Moment bounds for a ligand-centred triangle of ions of spin 3/2, 1/2 and 1/2

The cluster has seven orbitals and nine electrons, with model parameters in eV:
- ion A: orbitals d₁, d₂ and d₃ at ε = −9; U = 6, J = 1
- ions B and C: orbital d₁ at ε = −1; U = 6
- ligand L: orbitals x and y at ε = 0; no interaction
Each atom has Σ εᵢnᵢ + U Σ nᵢ↑nᵢ↓, plus Kanamori's (U − 5J/2)nᵢnⱼ − 2J Sᵢ·Sⱼ + J(c†ᵢ↑c†ᵢ↓cⱼ↓cⱼ↑ + h.c.) for each pair of its orbitals. The hopping −t Σσ (c†ᵢσ cⱼσ + h.c.) has t = 1.5 for A(d₁)–L(x); t = −0.75 for B(d₁)–L(x) and C(d₁)–L(x); t = 1.3 for B(d₁)–L(y); t = −1.3 for C(d₁)–L(y).

E(S) is this finite model's lowest energy with total spin S, measured from −20 eV, the rounded minimum without hopping. Do high-degree operators on single atoms or bilinears between atoms give the better lower bound?

Bounds are rounded outwards (lower ones down, upper ones up). Gaps and percentages come from the printed numbers, and those marked ≤ are rounded up.

Writing n(s) for n electrons with spin s, the interacting atoms have these lowest energies at and near their fillings:
- A: 2(0) at −13; 2(1) at −15; 3(1/2) at −15; 3(3/2) at −18; 4(0) at −11; 4(1) at −13
- B and C: 0(0) at 0; 1(1/2) at −1; 2(0) at 4

Without hopping, a lowest state has 3(3/2) on A, 1(1/2) on B, 1(1/2) on C and 4(0) on L, at −18 − 1 − 1. With it, numerical eigenvectors give E(1/2) ≤ −1.27995, E(3/2) ≤ −1.29517 and E(5/2) ≤ −1.20564. For certified lower bounds we minimize ⟨H⟩ over symmetric moments that make ⟨X†Y⟩ positive semidefinite for X and Y in one list for the whole cluster, in a state annihilated by Σnᵢ − 9, by the total Sᶻ − S and S⁺, and by operators that lead to an impossible sector. The list always has 1, c, c† and the bilinears within each atom.

One route adds the bilinears between atoms, which gives the D, Q and G conditions. The other makes each interacting atom's density matrix positive, and adds the spin-½ parts of its cubic operators c†cc and quintic ones c†c†ccc, with adjoints, in which just one orbital, a hopping one, appears an odd number of times. For example, with A's orbitals numbered in order, the commutator of c₁↑ with that atom's energy is −9c₁↑ + 6n₁↓c₁↑ + 3n₂↑c₁↑ + 4n₂↓c₁↑ − S⁻₂c₁↓ + c†₁↓c₂↓c₂↑ + 3n₃↑c₁↑ + 4n₃↓c₁↑ − S⁻₃c₁↓ + c†₁↓c₃↓c₃↑. Spin dressing adds Sᶻc↑ + S⁻c↓, with an ion's spin and another atom's hopping electron.

constraints | moments for each S | seconds | E(1/2) ≥ | E(3/2) ≥ | E(5/2) ≥ | gap/|E(3/2)|
atomic density matrices | 207, 207, 207 | 0.8 | −2.027 | −1.801 | −1.20565 | 39%
those + cubic | 273, 273, 273 | 1 | −1.410 | −1.3845 | −1.20565 | 6.9%
those + cubic + quintic | 393, 393, 393 | 1.9 | −1.410 | −1.3836 | −1.20565 | 6.8%
DQG | 583, 583, 583 | 2.7 | −1.2884 | −1.29520 | −1.20565 | ≤0.01%
DQG + atomic density matrices | 621, 621, 621 | 4.9 | −1.2883 | −1.29519 | −1.20565 | ≤0.01%
both routes | 759, 759, 759 | 8.6 | −1.2873 | −1.29518 | −1.20565 | ≤0.01%
both + spin dressing | 1241, 1241, 1241 | 22 | −1.2833 | −1.29518 | −1.20565 | ≤0.01%

For the quartet, which hopping takes down to −1.30 eV, DQG ends within 0.03 meV, while the atomic route leaves 88.43 meV. The trial states put the doublet 15.22 meV above the quartet, and the table proves at least 11.87 meV. These are some uncertified optimal moments for S = 3/2, each rounded on its own, where a hop is Σσ (c†c + h.c.).

mean of | first row | with cubic | DQG | last row | trial state, symmetrized
electrons in A(d₁) | 1.302 | 1.107 | 1.075 | 1.075 | 1.075
electrons in A(d₂) | 1.000 | 1.000 | 1.000 | 1.000 | 1.000
electrons in B(d₁) | 1.000 | 1.082 | 1.079 | 1.079 | 1.079
electrons in C(d₁) | 1.000 | 1.082 | 1.079 | 1.079 | 1.079
electrons in L(x) | 1.903 | 1.876 | 1.903 | 1.903 | 1.903
electrons in L(y) | 1.796 | 1.853 | 1.865 | 1.865 | 1.865
spin squared on A | 3.222 | 3.553 | 3.618 | 3.618 | 3.618
spin squared on B | 0.750 | 0.684 | 0.686 | 0.686 | 0.686
spin squared on C | 0.750 | 0.684 | 0.686 | 0.686 | 0.686
hop A(d₁)–L(x) | 0.521 | 0.579 | 0.520 | 0.520 | 0.520
hop B(d₁)–L(x) | −0.199 | −0.286 | −0.203 | −0.203 | −0.203
hop B(d₁)–L(y) | 0.857 | 0.575 | 0.545 | 0.545 | 0.545
hop C(d₁)–L(x) | −0.199 | −0.286 | −0.203 | −0.203 | −0.203
spin product of A and B | 0.051 | −0.141 | 0.003 | 0.003 | 0.003

Scaling every hopping changes the comparison as follows, leaving out S = 5/2 (within 1 meV throughout).

S | factor | E(S) ≤ | with cubic | gap | DQG | gap
1/2 | 0.25 | −0.084095 | −0.08477 | 0.80% | −0.084136 | 0.049%
1/2 | 0.5 | −0.33253 | −0.3427 | 3.1% | −0.33317 | 0.19%
1/2 | 2 | −4.6033 | −5.515 | 20% | −4.761 | 3.4%
1/2 | 4 | −17.6188 | −17.993 | 2.1% | −17.6369 | 0.10%
3/2 | 0.25 | −0.084158 | −0.08466 | 0.60% | −0.084160 | ≤0.01%
3/2 | 0.5 | −0.33354 | −0.3409 | 2.2% | −0.33355 | ≤0.01%
3/2 | 2 | −4.75839 | −5.164 | 8.5% | −4.75845 | ≤0.01%
3/2 | 4 | −14.56505 | −15.055 | 3.4% | −14.56508 | ≤0.01%